Consistent marginals for the spin-(2, ½) Heisenberg chain with single-ion anisotropy

Each cell n ∈ ℤ has spins aₙ and bₙ of lengths 2 and ½ (ħ = 1), and

H = Σₙ [aₙ·bₙ + bₙ·aₙ₊₁ + (aᶻₙ)²].

Bound the ground-state energy per cell, e, by requiring a cluster's density matrix to look translation invariant.

Gaps and percentages come from the printed, rounded numbers, unless stated otherwise.

On the consecutive sites a₁, b₁, a₂, b₂, a₃ (written a₁…a₃), sharing each term equally among its copies gives

K = (1/2) (a₁·b₁ + a₂·b₂ + b₁·a₂ + b₂·a₃) + (1/3) [(aᶻ₁)² + (aᶻ₂)² + (aᶻ₃)²],

whose translates add up to H. The lowest sectors of K begin at −2.00264 for total Sᶻ = 0 (74 states), −1.877 for ±1 (70) and −1.508 for ±2 (58). So e ≥ −2.0027 (bounds are verified and rounded outwards). Averaged over translations, the true state has the same reduced density matrix (marginal) on a₁b₁a₂ and a₂b₂a₃, and minimizing ⟨K⟩ under that condition raises the bound to −1.9550. To see what matters, each row below requires one more operator to have the same mean on all its copies in the cluster. Each was picked for its gain and simplicity, from up to 13 tried at that step. Any last rows that gained almost nothing are left out.

operator | copies' means in the previous optimal density matrix | e ≥ | part of the full gain so far | lost if only this row is dropped (from unrounded values)
(aᶻₙ)² | 0.29, 0.49, 0.29 | −1.9736 | 61% | 95%
aₙ·bₙ | −1.25, −1.10 | −1.9568 | 96% | 0.9%
bₙ·aₙ₊₁ | −1.158, −1.167 | −1.9564 | 97% | 0.9%

The multipliers of these conditions add terms that cancel between translates. Rounded, they give the certificate

K′ = 0.4 a₁·b₁ + 0.6 a₂·b₂ + 0.6 b₁·a₂ + 0.4 b₂·a₃ + 0.1 (aᶻ₁)² + 0.8 (aᶻ₂)² + 0.1 (aᶻ₃)².

The lowest sectors of K′ begin at −1.9565 for total Sᶻ = 0, −1.901 for ±1 and −1.716 for ±2. So e ≥ −1.9565. The last row's −1.9564 uses the multipliers before rounding, and the full −1.9550 uses all the conditions, in separate certificates.

On a₁…b₃, equal shares give −2.0187, and equal marginals on a₁…b₂ and a₂…b₃ give −1.9255.

operator | copies' means in the previous optimal density matrix | e ≥ | part of the full gain so far | lost if only this row is dropped (from unrounded values)
aₙ·bₙ | −0.99, −0.97, −1.43 | −1.9551 | 68% | 57%
(aᶻₙ)² | 0.30, 0.49, 0.40 | −1.9290 | 96% | 28%
aᶻₙbᶻₙ₊₁ | −0.002, −0.019 | −1.92841 | 97% | 0.6%

Rounded, the multipliers of these conditions give

K″ = 0.3 a₁·b₁ + 0.6 a₂·b₂ + 0.1 a₃·b₃ + 0.5 b₁·a₂ + 0.5 b₂·a₃ + 0.1 (aᶻ₁)² + 0.6 (aᶻ₂)² + 0.3 (aᶻ₃)² + 0.1 aᶻ₁bᶻ₂ − 0.1 aᶻ₂bᶻ₃.

The lowest sectors of K″ begin at −1.9292 for total Sᶻ = ±½, −1.816 for ±3/2 and −1.557 for ±5/2. So e ≥ −1.9292. The last row's −1.92841 uses the multipliers before rounding, and the full −1.9255 uses all the conditions, in separate certificates.

Matrix-product states of bond dimension χ give e ≤ −1.834 (χ = 2), −1.866 (χ = 4), −1.872 (χ = 8) and −1.873 (χ = 16 to 32). The best product state found has −1.372, so the correlation energy is about 0.501. The table's three lower bounds impose no condition, equal means for the terms of H, and equal marginals. The gap from the third to −1.873 is given relative to the correlation energy.

best cluster tried of each length | states | no condition | terms of H | marginals | gap | time
a₁b₁a₂ | 50 | −2.025 | −2.025 | −2.025 | 30% | 0.08 s
a₁…b₂ | 100 | −2.189 | −2.025 | −2.025 | 30% | 0.2 s
a₁…a₃ | 500 | −2.0027 | −1.9564 | −1.9550 | 16% | 0.8 s
a₁…b₃ | 1000 | −2.0187 | −1.929 | −1.9255 | 10% | 2 s

Hence −1.9255 ≤ e ≤ −1.873. The lower bound comes from the marginals on a₁…b₃, by a separate certificate that is not printed. On a₁…b₃, operators outside H close 6% of the gap left at −1.929.

uncertified mean | optimum on 5 spins | on 6 | trial state
aₙ·bₙ | −1.173 | −1.160 | −1.150
bₙ·aₙ₊₁ | −1.173 | −1.175 | −1.150
(aᶻₙ)² | 0.392 | 0.410 | 0.426

The optimum has entropy 0.02 bits on a₁…a₃ but 1.52 on a₁b₁a₂, a drop that no translation-invariant state can have. On a₁…b₃ the drop is 0.65 bits.

With coefficient g on O = (aᶻₙ)², equal marginals within a₁…a₃ and freshly optimized trial states with χ ≤ 16 give:

g | e ≥ | e ≤ | product state | gap | ⟨O⟩ at the optimum | in the trial state
0.25 | −2.309 | −2.265 | −1.787 | 9.2% | 0.601 | 0.683
0.5 | −2.174 | −2.113 | −1.624 | 12% | 0.494 | 0.549
1 | −1.9550 | −1.873 | −1.372 | 16% | 0.392 | 0.426
1.5 | −1.776 | −1.679 | −1.181 | 19% | 0.332 | 0.355
2 | −1.621 | −1.515 | −1.028 | 22% | 0.287 | 0.304